Combining N-representability conditions on a budget: one N=O bond and two lone pairs of nitrosomethane with its C–N–O angle at 180°

Nitrosomethane (CH₃NO, SMILES CN=O), with its C–N–O angle set to 180°. Its heavy atoms lie in the xy plane. Bond lengths in Å: N–O 1.21. We keep 8 electrons in 6 localized RHF/cc-pVDZ orbitals, and freeze the other 16. Filled in the mean field: 1 = σ(N–O), 2 = s(O), 3 = πz(N–O), 4 = p(O). Empty: 5 = πz*(N–O), 6 = σ*(N–O).

H = Σ h_pq E_pq + ½ Σ (pq|rs)(E_pq E_rs − δ_qr E_ps), where E_pq = a_p†a_q + b_p†b_q, and a and b annihilate up and down electrons. Our bounds are for this finite model, defined by these rounded integrals, with h_pq = h_qp, (pq|rs) = (qp|rs) = (rs|pq) and all others zero. All energies are in millihartree.
h11 = −5632, h22 = −5387, h33 = −4562, h44 = −5086, h55 = −3905, h66 = −4260, h12 = −399, h14 = 4, h16 = 709, h26 = 126, h35 = 776
(11|11) = 894, (11|22) = 552, (11|33) = 632, (11|44) = 640, (11|55) = 616, (11|66) = 814, (22|22) = 872, (22|33) = 580, (22|44) = 757, (22|55) = 507, (22|66) = 603, (33|33) = 585, (33|44) = 588, (33|55) = 559, (33|66) = 621, (44|44) = 810, (44|55) = 514, (44|66) = 652, (55|55) = 614, (55|66) = 627, (66|66) = 807
(12|12) = 19, (13|13) = 69, (14|14) = 47, (15|15) = 30, (16|16) = 201, (23|23) = 71, (24|24) = 131, (25|25) = 59, (26|26) = 54, (34|34) = 25, (35|35) = 177, (36|36) = 34, (45|45) = 16, (46|46) = 37, (56|56) = 45
(11|12) = 31, (11|14) = −1, (11|16) = −21, (11|26) = −86, (11|35) = −16, (22|16) = −159, (22|26) = 63, (22|35) = −205, (33|12) = 25, (33|14) = −1, (33|16) = −53, (33|26) = −37, (33|35) = −68, (44|12) = 39, (44|14) = −1, (44|16) = −165, (44|26) = −14, (44|35) = −171, (55|12) = 6, (55|14) = −1, (55|16) = 28, (55|26) = −44, (55|35) = 30, (66|12) = 20, (66|14) = −1, (66|16) = −33, (66|26) = −63, (66|35) = −30
(12|16) = −34, (12|26) = −22, (12|35) = −22, (13|15) = 8, (13|23) = 33, (13|25) = −34, (13|36) = −6, (13|56) = 49, (14|24) = 46, (14|46) = −36, (15|23) = −15, (15|25) = 5, (15|36) = 30, (15|56) = 12, (16|26) = −15, (16|35) = 146, (23|25) = −63, (23|36) = −20, (23|56) = 17, (24|46) = −32, (25|36) = 10, (25|56) = −21, (26|35) = −25, (34|45) = −19, (36|56) = 1

What is the best lower bound on the energy E of the lowest singlet that we can find, if the conditions that we add to P, Q and G may cost 2000 in all? The variational 2-RDM (two-electron reduced density matrix) lower bound, or bootstrap, is a semidefinite program. Its unknowns are the one- and two-body moments (expectation values), and it minimizes ⟨H⟩ under conditions that the true state meets. The moments that it finds, the minimizer, need not be those of any state. They can be taken real, and averaged over spin rotations and the changes of orbitals' signs that leave H unchanged. We start with the sum rules ⟨N⟩ = 8, ⟨E_pq N⟩ = 8⟨E_pq⟩ and ⟨S²⟩ = 0, and with ⟨O†O⟩ ≥ 0 for every O that removes two electrons (the P condition), adds two (Q) or moves one (G).

For orbital 1, say, α1 = a1†a1, β1 = b1†b1, α1′ = 1 − α1, n1 = E11, m1 = 2 − n1, S1 is its spin, and z1 and s1 project on zero and single occupation. A configuration lists the number of electrons in each orbital. The upper bound comes from a trial state, here the lowest singlet eigenvector, at −23982.920. Its main configurations, with their weights rounded down, are 222200 94.3%, 220220 3.2%, 121211 1.1%, 221210 0.40%, 022202 0.38%, 211211 0.14%. Numbers are computed in floating point unless they are called proved. Proved bounds are rounded outwards. Unproved energies and gains can be off by 1 in their last digit, as we round them so that they add up. Working uses the printed numbers, an expectation value given without working uses the unrounded moments, and a 0 may be a small number rounded.

P, Q and G give −23986.077, which leaves a gap of 3.157. We show a few of the moments, rounded, in units of 10⁻⁵. We mostly pick ones that differ a lot from the trial state's, or that a test below depends on.
moment | meaning | trial state | minimizer
n5 | electrons in πz*(N–O) | 8628 | 9271
z3 | πz(N–O) empty | 3372 | 3684
z4 | p(O) empty | 46 | 90
m1n6 | holes in σ(N–O) times electrons in σ*(N–O) | 2944 | 3373
m3n5 | holes in πz(N–O) times electrons in πz*(N–O) | 15087 | 16405
S4·S5 | spin correlation of p(O) and πz*(N–O) | 0 | −63
E61E53 | electrons from σ(N–O) to σ*(N–O) and from πz(N–O) to πz*(N–O) | −19413 | −20198
Against the trial state, the minimizer changes the terms of H that move no electrons by +5.25. Among the others, it saves most on moving two electrons from σ(N–O) and πz(N–O) to πz*(N–O) and σ*(N–O) (−2.56), then a pair from σ(N–O) to σ*(N–O) (−2.05), then a pair from πz(N–O) to πz*(N–O) (−1.90).

Erdahl's T1 condition is ⟨O†O + OO†⟩ ≥ 0 for any sum O of products of three annihilators. The three-body terms cancel. T2 is like T1, but for products of a creator followed by two annihilators. The negative eigenvalues of the whole T1 matrix, over spin orbitals, add up to −1971 in those units, with most weight on products of the orbitals 135 (15%), 356 (14%), 166 (10%) and 156 (10%). Those of T2 add up to −16716, led by 5†35 (5%), 3†35 (5%), 3†16 (5%) and 5†36 (4%).

To find the numbered tests, we scan thousands of simple inequalities at the minimizer, and pick a few that it breaks, favouring short ones with a large estimated gain.

(1) W = S4·S5 − S1·S4 vanishes unless p(O) has an unpaired electron. If only orbital 5 has one too, W ≥ −¾, and if only 1 has, W ≥ −¼. If both have, W is 0 in the quartet and ±½√3 in the doublets. So, rounding down, W ≥ −⅞ s4.
⟨⅞ s4 + S4·S5 − S1·S4⟩ = ⅞(37) + (−63) − 32 ≈ −63, which is impossible. The trial state gives 0.

(2) The spin of p(O) can't pair fully with πz(N–O) and πz*(N–O) at once. They have spin j ≤ 1, and its product with a spin ½ is at least −(j + 1)/2. So S4·(S3 + S5) ≥ −s4.
⟨s4 + S3·S4 + S4·S5⟩ = 37 + (−15) + (−63) = −41, which is impossible. The trial state gives 0.

(3) X = β4′ + α5 − α4′ takes integer values, so X(X − 1) ≥ 0.
⟨½X(X − 1)⟩ = ⟨α4′ − α4′β4′ − α4′α5 + β4′α5⟩ = 108 − 90 − 82 + 40 = −24, which is impossible. The trial state gives 0.

(4) This tests the amplitude for moving two electrons from πz(N–O) and πz*(N–O) to σ(N–O) and σ*(N–O) with the T2 operators u = b3†a1a6, v = b3†a3a5 and w = b1†a1a5, writing (u,v) for ⟨u†v + vu†⟩.
(u,u) = ⟨α1β3′α6 + α1′β3α6′⟩ = ⟨α1′ − α1′β3′ − α1′α6 + β3′α6⟩ = 1110 − 551 − 1084 + 525 = 0
(v,v) = ⟨α3β3′α5 + α3′β3α5′⟩ = ⟨α3′ − α3′β3′ − α3′α5 + β3′α5⟩ = 4485 − 3684 − 4430 + 3773 = 144
(w,w) = ⟨α1β1′α5 + α1′β1α5′⟩ = ⟨α1′ − α1′β1′ − α1′α5 + β1′α5⟩ = 1110 − 506 − 328 + 530 = 806
(u,v) = ⟨a1†a6†a5a3⟩ = −38
(u,w) = ⟨−a6†b1†b3a5⟩ = 180
(v,w) = ⟨−a1†b3†b1a3⟩ = −336
For O = 4u − 3v − 2w, (O,O) = 16(0) + 9(144) + 4(806) − 24(−38) − 16(180) + 12(−336) = −1480, which is impossible. The trial state gives 688.

T2′ extends T2 by letting each of its two squares add its own single annihilators, on any of the same orbitals, to O. Braces limit O to some orbitals. Three sets in braces give the orbitals for each of O's three factors. Doublet or quartet limits O to that spin. We can ask that a few orbitals have a positive reduced density matrix, with only the electron numbers and spins that the other orbitals can complete. Its higher moments are new unknowns, shared with any other condition on those orbitals.
A condition's cost is its number of Lagrange multipliers: one for an equation or inequality, and r(r + 1)/2 for each spin block with r rows, which makes 2034 for P, Q and G. Its least eigenvalue is that of its matrix at the current minimizer, in the moments' units, with a row for each distinct product of operators. Its gain is the rise in the bound when we add it and solve again. A density matrix has a row for each allowed state. Higher moments are chosen to make the least eigenvalue as large as possible, even where kept conditions share them.
These are the candidates, each tried on its own. Some come from the tests. The others are of types drawn at random, with any orbitals picked from many choices for a large estimated gain, at this minimizer or at the one with another candidate added.
condition | cost | least eigenvalue | gain
(a) (4) with any coefficients | 6 | −54 | 0.168
(b) (1) for every choice of orbitals | 120 | – | 0.048
(c) density matrices of {1,2,3}, {1,2,5} and {1,2,6} | 273 | −6.2 | 0.437
(d) quartet T2 on {1,3,5,6} | 300 | −223 | 0.940
(e) density matrices of {1,2,5}, {1,2,6}, {3,4,5} and {3,5,6} | 364 | −13 | 0.662
(f) T2′ on {1,2,3,5,6}†{5,6}{5,6} | 480 | −64 | 0.749
(g) T2′ on {1,2,5} | 606 | −26 | 0.166
(h) T1 on {1,5,6}{1,3,5,6}{2,3,5,6} | 685 | −274 | 0.751

Do the gains add? We try some pairs.
conditions | cost | sum of their gains | gain together
(a) and (c) | 279 | 0.605 | 0.564
(a) and (e) | 370 | 0.830 | 0.864
(a) and (f) | 486 | 0.917 | 0.979
(b) and (c) | 393 | 0.485 | 0.523
(b) and (e) | 484 | 0.710 | 0.662
(b) and (h) | 805 | 0.799 | 0.784
(c) and (f) | 753 | 1.186 | 1.015
(d) and (e) | 664 | 1.602 | 1.433
(d) and (f) | 780 | 1.689 | 1.348
(d) and (g) | 906 | 1.106 | 1.094
(d) and (h) | 985 | 1.691 | 1.140
(f) and (g) | 1086 | 0.915 | 0.859
Of these pairs, (d) and (h) overlap most, by 0.551. (a) and (f) help each other most, by 0.062.

These are all the combinations that fit the budget and leave no room for another candidate.
conditions | cost | sum of their gains | gain together
(a), (b), (c), (d), (e) and (f) | 1543 | 3.004 | 1.801
(a), (b), (c), (d), (e) and (g) | 1669 | 2.421 | 1.433
(a), (b), (c), (d), (e) and (h) | 1748 | 3.006 | 1.551
(a), (b), (c), (d), (f) and (g) | 1785 | 2.508 | 1.664
(a), (b), (c), (d), (f) and (h) | 1864 | 3.093 | 1.844
(a), (b), (c), (d), (g) and (h) | 1990 | 2.510 | 1.504
(a), (b), (c), (e), (f) and (g) | 1849 | 2.230 | 1.459
(a), (b), (c), (e), (f) and (h) | 1928 | 2.815 | 1.835
(a), (b), (d), (e), (f) and (g) | 1876 | 2.733 | 1.800
(a), (b), (d), (e), (f) and (h) | 1955 | 3.318 | 1.917
(a), (b), (e), (g) and (h) | 1781 | 1.795 | 1.376
(a), (b), (f), (g) and (h) | 1897 | 1.882 | 1.643
(a), (c), (e), (g) and (h) | 1934 | 2.184 | 1.381
(a), (d), (e), (g) and (h) | 1961 | 2.687 | 1.539
We keep (a), (b), (d), (e), (f) and (h). Adding up the separate gains would have made the same choice.

The gap is now 1.240. What is still wrong with the minimizer?
moment | meaning | trial state | minimizer
z3 | πz(N–O) empty | 3372 | 3459
z4 | p(O) empty | 46 | 84
m1m4 | holes in σ(N–O) times holes in p(O) | 1 | 209
m4n5 | holes in p(O) times electrons in πz*(N–O) | 54 | 335
E61E53 | electrons from σ(N–O) to σ*(N–O) and from πz(N–O) to πz*(N–O) | −19413 | −19871
Against the trial state, the minimizer changes the terms of H that move no electrons by +2.60. Among the others, it saves most on moving two electrons from σ(N–O) and πz(N–O) to πz*(N–O) and σ*(N–O) (−1.30), then a pair from p(O) to σ*(N–O) (−0.52), then a pair from σ(N–O) to σ*(N–O) (−0.48).

The negative eigenvalues of T1 add up to −309, led by 166 (25%), 116 (17%), 356 (12%) and 456 (9%). Those of T2 add up to −4911, led by 1†45 (6%), 3†35 (5%), 4†13 (5%) and 6†56 (4%).

(5) The spin of σ*(N–O) can couple to p(O) only while that holds one electron, and S4·S6 is −¾ in a singlet and ¼ in a triplet. So S4·S6 ≤ ¼ s4.
⟨¼ s4 − S4·S6⟩ = ¼(40) − 16 = −6, which is impossible. The trial state gives 0.

(6) This tests the spins and occupations of σ(N–O), πz(N–O) and πz*(N–O) with the T2 operators u = b4†a4a5, v = b3†a3a5 and w = b1†a1a5.
(u,u) = ⟨α4β4′α5 + α4′β4α5′⟩ = ⟨α4′ − α4′β4′ − α4′α5 + β4′α5⟩ = 105 − 84 − 90 + 77 = 8
(v,v) = ⟨α3β3′α5 + α3′β3α5′⟩ = ⟨α3′ − α3′β3′ − α3′α5 + β3′α5⟩ = 4291 − 3459 − 4223 + 3530 = 139
(w,w) = ⟨α1β1′α5 + α1′β1α5′⟩ = ⟨α1′ − α1′β1′ − α1′α5 + β1′α5⟩ = 1091 − 446 − 297 + 484 = 832
(u,v) = ⟨−a3†b4†b3a4⟩ = −11
(u,w) = ⟨−a1†b4†b1a4⟩ = −6
(v,w) = ⟨−a1†b3†b1a3⟩ = −322
For O = 13u + 10v + 4w, (O,O) = 169(8) + 100(139) + 16(832) + 260(−11) + 104(−6) + 80(−322) = −680, which is impossible. The trial state gives 653.

Leaving out each addition in turn would lose 0.000, 0.000, 0.084, 0.345, 0.377 and 0.117. So (1) for every choice of orbitals, for one, could now be dropped. For comparison, P, Q and G would leave 1.595 with all of T1 at a cost of 2695, or 0.074 with all of T2′ at a cost of 30201.

For the conditions that we kept, the Lagrange multipliers write H as a constant plus terms with nonnegative expectation values (a sum-of-squares certificate, too long to print). Rounding them and the trial state, checking in exact arithmetic and rounding the result outwards proves −23984.161 ≤ E ≤ −23982.920.
Evaluating the certificate in the trial state shows where the remaining gap is, rounded so as to add up: 0.088 in P, 0.165 in Q, 0.561 in G, 0.060 in quartet T2 on {1,3,5,6}, 0.086 in the density matrices of {1,2,5}, {1,2,6}, {3,4,5} and {3,5,6}, 0.149 in T2′ on {1,2,3,5,6}†{5,6}{5,6} and 0.131 in T1 on {1,5,6}{1,3,5,6}{2,3,5,6}. The other conditions have under 0.001 each.